A particle in a wavy disc with the harmonics 1 and 3

A hard wall follows (1.5ρ cos t, ρ sin t), with ρ = 1 + 0.3 cos t − 0.1 cos 3t. Bound the lowest eigenvalue λ of the continuum −∇² inside.

Bounds, including those on the sums u and v, are rounded outwards (lower ones down, upper ones up). Percentages come from the printed bounds.

The area is 1.575π, so Faber–Krahn gives λ ≥ 3.671. In polar coordinates, these two sums solve −∇²ψ = k²ψ exactly, for k = 1.92 and 2:

u = J₀(1.92r) + 0.75 J₁(1.92r) cos θ + 0.77 J₂(1.92r) cos 2θ − 0.22 J₃(1.92r) cos 3θ
v = J₀(2r) + 0.96 J₁(2r) cos θ + 0.71 J₂(2r) cos 2θ − 0.05 J₃(2r) cos 3θ

Along the part of the wall that symmetry doesn't repeat, with each term rounded to three decimals and left out if that gives zero:

t | r, θ | u on the wall | v on the wall
0° | 1.800, 0.0° | −0.374 + 0.117 + 0.357 − 0.084 = 0.016 | −0.392 + 0.092 + 0.316 − 0.020 = −0.004
15° | 1.794, 10.1° | −0.372 + 0.118 + 0.336 − 0.072 = 0.010 | −0.391 + 0.095 + 0.297 − 0.017 = −0.016
30° | 1.754, 21.1° | −0.358 + 0.135 + 0.270 − 0.037 = 0.010 | −0.381 + 0.120 + 0.241 − 0.009 = −0.029
45° | 1.635, 33.7° | −0.304 + 0.178 + 0.144 + 0.014 = 0.032 | −0.338 + 0.186 + 0.131 + 0.003 = −0.018
60° | 1.432, 49.1° | −0.164 + 0.209 − 0.052 + 0.049 = 0.042 | −0.211 + 0.244 − 0.049 + 0.012 = −0.004
75° | 1.195, 68.1° | 0.058 + 0.151 − 0.230 + 0.036 = 0.015 | 0.007 + 0.187 − 0.220 + 0.009 = −0.017
90° | 1.000, 90.0° | 0.270 − 0.258 = 0.012 | 0.224 − 0.251 = −0.027
105° | 0.887, 111.9° | 0.397 − 0.162 − 0.157 − 0.017 = 0.061 | 0.356 − 0.208 − 0.154 − 0.004 = −0.010
120° | 0.859, 130.9° | 0.427 − 0.282 − 0.030 − 0.015 = 0.100 | 0.387 − 0.364 − 0.029 − 0.004 = −0.010
135° | 0.914, 146.3° | 0.366 − 0.362 + 0.087 − 0.004 = 0.087 | 0.323 − 0.465 + 0.085 − 0.001 = −0.058
150° | 1.030, 158.9° | 0.236 − 0.405 + 0.199 + 0.012 = 0.042 | 0.189 − 0.513 + 0.193 + 0.003 = −0.128
165° | 1.149, 169.9° | 0.107 − 0.410 + 0.286 + 0.031 = 0.014 | 0.056 − 0.510 + 0.276 + 0.008 = −0.170
180° | 1.200, 180.0° | 0.053 − 0.404 + 0.319 + 0.040 = 0.008 | 0.003 − 0.499 + 0.306 + 0.010 = −0.180

A fine grid with a bound on the second derivative proves u ≥ 0.0065 and v ≤ −0.0035 on the whole wall. As v(0) = 1, a nodal domain of v lies inside, so λ ≤ 2² = 4. If u were negative somewhere inside, that nodal domain would have the level 1.92², and so by Faber–Krahn an area of at least 1.568π. For r ≤ 0.1, |Jₘ(x)| ≤ (x/2)ᵐ/m! gives u ≥ J₀(0.192) − 0.076 > 0. The remaining area 1.565π is too small. So u is positive, and by Barta λ ≥ 1.92² = 3.6864. Linear programs for the coefficients, which must leave a margin for the gaps in the grid, give:

highest order | lower | upper | gap/upper | time
0 | 1.78 | none found | – | 0.2 s
1 | 2.47 | 5.79 | 57% | 0.5 s
2 | 3.56 | 4.00 | 11% | 0.5 s
4 | 3.76 | 3.98 | 5.5% | 0.7 s
7 | 3.844 | 3.899 | 1.4% | 0.8 s
11 | 3.862 | 3.878 | 0.41% | 1.2 s
17 | 3.864 | 3.877 | 0.34% | 1.5 s

The best lower bound, 3.864, beats Faber–Krahn by 5.3%.